Inner projections for two particles on a 3-sphere, with dipolar repulsion

Two spin-½ fermions on the surface of a 3-sphere in ℝ⁴ have H = −½(∇₁² + ∇₂²) + V, with V = 10/r³ along the chord r, for unit radius. E is the lowest level of symmetry ³Pᵉ, whose states are functions of r times x₁y₂ − x₂y₁.

Bounds are rounded outwards (lower ones down, upper ones up). Gaps come from the printed numbers.

Write the state as f(r) times the free state with orbital momenta 1 and 1. On f, H = 3 + K + V, and means ⟨…⟩ have the weight r⁴(4 − r²)^(3/2) on [0, 2]. Here Krᵏ = ¼k(k + 8) rᵏ − k(k + 3) rᵏ⁻², so Kr = −4/r + (9/4)r and Kr² = −10 + 5r². Its levels are 0, 5, 12, … ⟨Krᵏ⟩ = 0 and ⟨r⟩ = μ = (4096/945)/π ≈ 1.379680 give ⟨r⁻¹⟩ = (9/16)μ, ⟨r²⟩ = 2, ⟨r³⟩ = (24/11)μ, ⟨r⁴⟩ = 14/3, ⟨r⁵⟩ = (768/143)μ, ⟨r⁶⟩ = 12 and ⟨r⁷⟩ = (2048/143)μ.

Schwarz's inequality gives V ≥ |g⟩⟨g|/⟨g²/V⟩ for any g. Choosing g = (K − ε)f makes this weaker repulsion solvable: it lifts as many of K's levels above ε as the quadratic form G = ⟨fg⟩ + ⟨g²/V⟩ has negative directions. Try f = 1, with Kf = 0 and 1/V = r³/10:
⟨r³f²⟩ = ⟨r³⟩ = (24/11)μ.
So G ≈ 0.30102ε² − ε, negative from 0 to 3.322. Hence E − 3 ≥ 3.322.

At ε = 3.652, one level must be lifted:
f = 1 − 0.92r − 2.7r²
g = 3.68/r + 23.348 + 1.28984r − 3.6396r²
⟨fg⟩ ≈ ⟨3.68/r + 19.962 − 30.126r − 67.866r² − 0.13414r³ + 9.8269r⁴⟩ ≈ −109.023
⟨g²/V⟩ ≈ ⟨1.3542r + 17.184r² + 55.462r³ + 3.3443r⁴ − 16.829r⁵ − 0.9389r⁶ + 1.3247r⁷⟩ ≈ 109.005.
G ≈ −0.018 < 0, so E − 3 ≥ 3.652. Bazley's projection on 1, 2, 4, 8 and 16 of K's eigenfunctions gives 3.322, 3.6515, 3.65398, 3.654530 and 3.654560397.

Building f from the first n of 1, r, r², …, with Rayleigh–Ritz in the same, encloses E − 3. Gaps are relative to V's shift of this level, about 3.65.
n | lower | upper | gap | time
2 | 3.59 | 3.79 | 5.5% | 10 ms
3 | 3.6524 | 3.6566 | 0.12% | 10 ms
4 | 3.65448 | 3.65463 | 0.0041% | 10 ms
6 | 3.654550 | 3.654579 | 0.00079% | 20 ms
8 | 3.65455998 | 3.65456055 | 1.6×10⁻⁵% | 30 ms
12 | 3.6545604031 | 3.6545604122 | 2.5×10⁻⁷% | 60 ms
So 6.6545604031 ≤ E ≤ 6.6545604122.